Seven neutrons in the 0j15/2 shell with a delta force: bounds on the lowest I = 3/2 level

Seven neutrons occupy one j = 15/2 orbit, a finite basis of 16 states. In MeV,
H = −2 n₀ − 0.49 n₂ − 0.27 n₄ − 0.18 n₆ − 0.13 n₈ − 0.09 n₁₀ − 0.06 n₁₂ − 0.04 n₁₄,
where n_J counts the pairs of angular momentum J = 0, 2, …, 14. The pair energies are those of an attractive contact force, scaled and rounded. Bound E, the lowest of the ten levels with total spin I = 3/2.

Bounds are rounded outwards (lower ones down, upper ones up), and the certificate's collected terms down. Gaps and percentages come from the printed numbers.

⟨H⟩ depends only on the mean n_J ≥ 0, so minimizing it under any conditions that every state obeys bounds E from below. There are 7·6/2 = 21 pairs, so E ≥ 21·(−2) = −42. Written as a sum over pairs, I² fixes X = 6 n₂ + 20 n₄ + 42 n₆ + 72 n₈ + 110 n₁₀ + 156 n₁₂ + 210 n₁₄ at I(I + 1) + 7·5·j(j + 1) = 15/4 + 8925/4 = 2235. These sum rules give −21.14, at n₀ = 145/14 and n₁₄ = 149/14.

The square of the rank-k multipole operator (k = 2, …, 15) can't be negative. Recoupled into pairs, it is G_k = 7 + 2 Σ R_k(J) n_J ≥ 0, with R_k(J) = −16{15/2 15/2 J; 15/2 15/2 k} (a 6j symbol). With v particles unpaired (the seniority), the quasi-spin Casimir gives n₀ = (7 − v)(11 − v)/32. The levels divide into 1 with v = 3, 3 with v = 5 and 6 with v = 7, so n₀ ≤ 1.

Of these 15 inequalities the minimum violates eight. Each step imposes the violated one that raises the bound most. Only the closest runners-up are named, and bounds come from the unrounded minima.
1. Imposing n₀ ≤ 1 gives E ≥ −7.14, at n₀ = 1, n₂ = 655/68 and n₁₄ = 705/68. In its place, G₁₅ (which was −14) would give −8.48, G₇ (which was −17) would give −10.77 and G₃ (which was −20) would give −11.37.
2. G₁₅ ≈ 7 − 2 n₀ − 1.3725 n₂ − 0.5635 n₄ − 0.1342 n₆ − 0.0175 n₈ − 0.0011 n₁₀ − 3×10⁻⁵ n₁₂ − 2×10⁻⁷ n₁₄ is −8.22 there. Imposing G₁₅ ≥ 0 gives E ≥ −5.24, at n₀ = 1, n₂ ≈ 2.84, n₆ ≈ 8.25 and n₁₄ ≈ 8.91. In its place, G₃ (which was −15) would give −5.60, G₅ (which was −11) would give −6.43 and G₁₀ (which was −0.39) would give −7.09.
3. G₄ = 7 + (529074 n₀ + 297882 n₂ − 57214 n₄ − 233478 n₆ − 82278 n₈ + 179010 n₁₀ + 85722 n₁₂ − 248430 n₁₄)/264537 is −3.5 there. Imposing G₄ ≥ 0 gives E ≥ −5.22, at n₀ = 1, n₂ ≈ 3.20, n₆ ≈ 3.95, n₈ ≈ 4.71 and n₁₄ ≈ 8.15. In its place, G₇ (which was −3.0) would give −5.22.
4. G₅ = 7 − (25194 n₀ + 9386 n₂ − 8758 n₄ − 7462 n₆ + 6738 n₈ + 4914 n₁₀ − 9438 n₁₂ + 11154 n₁₄)/12597 is −4.78 there. Imposing G₅ ≥ 0 gives E ≥ −5.21, at n₀ = 1, n₂ ≈ 3.03, n₆ ≈ 6.06, n₈ ≈ 1.73, n₁₂ ≈ 1.66 and n₁₄ ≈ 7.52.
5. G₇ ≈ 7 − 2 n₀ + 0.0706 n₂ + 0.7365 n₄ − 0.6279 n₆ + 0.0953 n₈ + 0.3192 n₁₀ − 0.4519 n₁₂ − 0.3395 n₁₄ is −1.73 there. Imposing G₇ ≥ 0 gives E ≥ −5.18, at n₀ = 1, n₂ ≈ 2.619, n₄ ≈ 1.268, n₆ ≈ 4.871, n₈ ≈ 2.118, n₁₂ ≈ 1.466 and n₁₄ ≈ 7.658.
6. G₃ = 7 − (881790 n₀ + 642694 n₂ + 194470 n₄ − 236642 n₆ − 400722 n₈ − 164970 n₁₀ + 294294 n₁₂ + 248430 n₁₄)/440895 is −0.131 there. Imposing G₃ ≥ 0 gives E ≥ −5.16, at n₀ = 1, n₂ ≈ 2.59, n₄ ≈ 1.24, n₆ ≈ 4.86, n₈ ≈ 2.20, n₁₂ ≈ 1.49 and n₁₄ ≈ 7.62.
Now all 15 hold, and G₁₅ is no longer tight. For a certificate, subtract the conditions with rounded multipliers, collect terms, and give all 21 pairs the lowest coefficient:
H ≥ H − 1.321 (1 − n₀) − 0.002591 G₄ − 0.05678 G₅ − 0.02744 G₇ − 0.09511 G₃ − 0.001909 (X − 2235)
≥ 1.6721 − 0.3256 n₀ − 0.3254 n₂ − 0.3254 n₄ − 0.3254 n₆ − 0.3254 n₈ − 0.3240 n₁₀ − 0.3253 n₁₂ − 0.3253 n₁₄
≥ 1.6721 − 21·0.3256 ≥ −5.17. The unrounded certificate, which isn't printed, proves the stronger −5.16.
Leaving out one group at a time, the linear program falls to −7.09 without the odd-rank G_k, to −7.01 without seniority and to −5.17 without the even-rank G_k.

Trial states in this sector bound E from above. One of greatest G₂, with n_J ≈ 0.14, 1.85, 1.87, 4.13, 2.32, 2.22, 3.28, 5.19, gives E ≤ −3.33. The best I = 3/2 vector in 464 determinants (90 ms), with n_J ≈ 1.00, 0.72, 1.13, 3.29, 3.23, 4.45, 2.94, 4.23, gives E ≤ −4.41. (The state of seniority 3 does as well, to two decimals.) The best vector's excess of 0.76 MeV over −5.17 comes from the certificate's terms (multiplier times value in the unrounded state), led by 0.09511·5.47 for G₃ (68%), 0.05678·2.18 for G₅ (16%) and 0.02744·2.78 for G₇ (10%). The other 6% is rounding and smaller terms.

For O of the form a†a†a† (T1) or a†a†a (T2), the three-body terms of O†O + OO† ≥ 0 cancel, which leaves 40 matrix conditions on the n_J, of size ≤ 8. Step 6 violates 26, above all T2 at rank 9/2. That one implies −36 n₀ + 13 n₂ + 48 n₄ + 18 n₆ + 3 n₈ + 32 n₁₀ + 88 n₁₂ − 70 n₁₄ ≥ 0, where step 6 has −251, and this cut alone gives −5.15. With all 40, a minimum (uncertified) has n_J ≈ 1.00, 2.24, 1.53, 2.64, 2.64, 2.38, 3.18, 5.39.
conditions | E ≥ | gap | time
sum rules | −21.14 | 1039% | <1 ms
linear program | −5.16 | 47% | 2 ms
+ T1 | −5.12 | 44% | 40 ms
+ T2 | −4.95 | 34% | 90 ms
Gaps to the upper bound are shares of the 1.61 MeV of binding below −2.80, the mean energy of all states. So −4.95 ≤ E ≤ −4.41 MeV, with the lower bound from the T2 row, whose own certificate isn't printed.

Nearby spins have these numbers of levels, two lower bounds and upper bound.
I | levels | linear program | + T1, T2 | E ≤
1/2 | 4 | −4.34 | −4.05 | −3.59
3/2 | 10 | −5.16 | −4.95 | −4.41
5/2 | 13 | −5.16 | −4.95 | −4.43
7/2 | 17 | −5.14 | −4.93 | −4.47
9/2 | 21 | −5.12 | −4.92 | −4.51
11/2 | 24 | −5.10 | −4.90 | −4.68
13/2 | 25 | −5.08 | −4.88 | −4.80
15/2 | 29 | −6.21 | −6.12 | −5.99
The ground state lies at or below −5.99. Run on all 31 possible spins, listed or not, the linear program proves that it has I = 15/2, the least bound among the rest being −5.16 at I = 3/2.